Spin conditions in density-matrix bounds: LiCH₂ with C–H at 1.6 Å, (5e, 8o)

The model geometry is planar C2v, with these bond lengths in Å: Li–C 1.91; each C–H 1.11. Angle: H1–C–H2 105°. From there C–H1 and C–H2 are set to 1.6 Å, the pieces moving rigidly. H is the Coulomb Hamiltonian of 5 electrons in the 8 natural orbitals of a ²B₁ CASSCF/cc-pVDZ solution, with 3 inner orbitals (3 a₁) kept full. This finite model is defined by its integrals in double precision, and its lower bounds say nothing about the continuum.

Orbitals (C2v labels; main atomic weights; outer means beyond the valence shells):
1 (a₁): σ(C–H); H 1s 48%, C 2p 45%
2 (b₂): σ(C–H); H 1s 55%, C 2p 44%
3 (b₁): C 2pπ
4 (a₁): σ*(C–H); H 1s 51%, C 2p 36%
5 (b₂): σ*(C–H); C 2p 55%, H 1s 45%
6 (b₁): partly outer C p
7 (b₂), 8 (a₁): outer

The determinant Φ with occupations |22100000⟩ and unpaired spins up lies at −46.2592 hartree. E is H's lowest doublet eigenvalue, in millihartree (mEh) from there, and −E will be called the correlation energy. How much does each way of imposing the spin tighten the lower bound, and can the bounds order the doublet and the quartet of this H?

Energy bounds are rounded outwards (lower ones down, upper ones up). The gaps and percentages that follow come from the printed numbers.

⟨H⟩ is linear in the one- and two-electron density matrices (the moments), so its minimum under conditions that every state obeys is a lower bound, here certified in interval arithmetic. The minimizing moments are called the optimum. With annihilators a, occupations n = a†a and their total N, ⟨B†B⟩ ≥ 0 for any linear combination B of monomials aa (D), a†a† (Q) or a†a (G). For aaa (T1) or a†aa (T2), the three-electron terms cancel in ⟨B†B + BB†⟩ ≥ 0. T2′ is ⟨B†B + CC†⟩ ≥ 0, where C is of type a†aa and B adds single annihilators to it.

Full CI (252 ²B₁ functions) gives a state Ψ with the leading weights |22100000⟩ 0.901, |11111000⟩ 0.031, |02120000⟩ 0.016, |20102000⟩ 0.013, |12110000⟩ 0.0071, |20120000⟩ 0.0070 and occupations 1.910, 1.908, 0.991, 0.095, 0.075, 0.009, 0.006, 0.005. Ψ proves E ≤ −92.937 and is numerically exact, so a lower bound's gap to that is its own slack. The lowest quartet (⁴B₁, led by |12110000⟩ 0.543, |21101000⟩ 0.398) is at most 116.715 and the lowest sextet (⁶B₁, led by |11111000⟩ 0.985, |11011100⟩ 0.0048) is at most 339.1.

With only ⟨X(N − 5)⟩ = 0, for X = 1 or a†a, every spin is admitted. ⟨X(S_z − 1/2)⟩ = 0 admits every S ≥ 1/2. ⟨S²⟩ = 3/4 can also be put on spin-averaged moments. One can also fix ⟨S²⟩ together with any S_z of the doublet. In the top component, S_z = 1/2, which is Ψ's and has 3 ↑ and 2 ↓ electrons, ⟨S₋S₊⟩ = 3/4 − 1/2×3/2 = 0, so ⟨XS₊⟩ = 0 as well.

Lower bounds on E, with gaps over the correlation energy (– was not run):
imposed | moments | DQG | DQG+T1 | DQG+T1+T2′ | seconds | ⟨S²⟩ at DQG
no spin | 337 | −101.50 (9.2%) | −98.78 (6.3%) | −93.359 (0.45%) | 0.2/0.4/2.1 | 0.76
S², averaged | 337 | −101.48 (9.2%) | −98.26 (5.7%) | −93.342 (0.44%) | 0.2/0.3/1.7 | 0.75
S_z = 1/2 alone | 840 | −97.50 (4.9%) | −95.73 (3.0%) | – | 0.6/1.3 | 0.75
S², S_z = 1/2, S₊ | 840 | −97.37 (4.8%) | −95.66 (2.9%) | −93.131 (0.21%) | 0.6/1.1/8.7 | 0.75

The top component closes 48% of the averaged DQG gap.

Even in the top component, the DQG optimum violates T1, for example on orbitals 1, 2 [σ(C–H)], 3 [C 2pπ] and 4, 5 [σ*(C–H)]. Take B₁ = a₄↑a₃↑a₁↑ and B₂ = a₅↑a₃↑a₂↑ (braces are anticommutators).
rounded mean of | Ψ | DQG
{B₁†, B₁} = n₁↑n₃↑n₄↑ + (1−n₁↑)(1−n₃↑)(1−n₄↑) = 1 − n₁↑ − n₃↑ − n₄↑ + n₁↑n₃↑ + n₁↑n₄↑ + n₃↑n₄↑ | 0.0155 | 0.0097
{B₂†, B₂} = n₂↑n₃↑n₅↑ + (1−n₂↑)(1−n₃↑)(1−n₅↑) | 0.0101 | 0.0073
{B₁†, B₂} = [n₃↑ + (1−n₃↑)]a†₁↑a†₄↑a₅↑a₂↑ = a†₁↑a†₄↑a₅↑a₂↑ | −0.0114 | −0.0107
In the last column the cross term's size exceeds the Cauchy–Schwarz limit √(0.0097×0.0073) = 0.0084. For B = B₁ + B₂, ⟨B†B + BB†⟩ = 0.0097 + 0.0073 − 2×0.0107 = −0.0044, against 0.0028 in Ψ. Alone, this 2×2 block gives E ≥ −97.33, closing 0.9% of the gap.

There too, the DQG optimum violates T2, for example on orbitals 1, 2 [σ(C–H)], 3 [C 2pπ] and 4, 5 [σ*(C–H)]. Take B₁ = a†₃↓a₄↑a₁↑ and B₂ = a†₃↓a₅↑a₂↑.
rounded mean of | Ψ | DQG
{B₁†, B₁} = n₁↑(1−n₃↓)n₄↑ + (1−n₁↑)n₃↓(1−n₄↑) = n₃↓ − n₁↑n₃↓ + n₁↑n₄↑ − n₃↓n₄↑ | 0.0150 | 0.0091
{B₂†, B₂} = n₂↑(1−n₃↓)n₅↑ + (1−n₂↑)n₃↓(1−n₅↑) | 0.0094 | 0.0059
{B₁†, B₂} = [(1−n₃↓) + n₃↓]a†₁↑a†₄↑a₅↑a₂↑ = a†₁↑a†₄↑a₅↑a₂↑ | −0.0114 | −0.0107
In the last column the cross term's size exceeds the Cauchy–Schwarz limit √(0.0091×0.0059) = 0.0073. For B = B₁ + B₂, ⟨B†B + BB†⟩ = 0.0091 + 0.0059 − 2×0.0107 = −0.0064, against 0.0016 in Ψ. Alone, this 2×2 block gives E ≥ −97.30, closing 1.6% of the gap.

With averaged moments, the DQG optimum violates T1, for example on orbitals 1 [σ(C–H)] and 3 [C 2pπ]. For B = a₃↓a₃↑a₁↑, {B†, B} = n₁↑n₃↑n₃↓ + (1−n₁↑)(1−n₃↑)(1−n₃↓) = 1 − n₁↑ − n₃↑ − n₃↓ + n₁↑n₃↑ + n₁↑n₃↓ + n₃↑n₃↓ has the mean 0.003 in the averaged Ψ, but −0.005 in that optimum.

The quartet is bounded with averaged moments and ⟨S²⟩ = 15/4. With the top component's bounds and the two trial energies, that encloses its height above the doublet.
conditions | quartet ≥ | at least | at most
DQG | 48.4 | 48.4 − (−92.937) = 141.337 | 116.715 − (−97.37) = 214.085
DQG+T1 | 59.3 | 59.3 − (−92.937) = 152.237 | 116.715 − (−95.66) = 212.375
DQG+T1+T2′ | 66.0 | 66.0 − (−92.937) = 158.937 | 116.715 − (−93.131) = 209.846
DQG proves that the doublet is the lower of the two in these orbitals, and the last rung pins the splitting to a width of 50.909, or 24% of the trial energies' difference.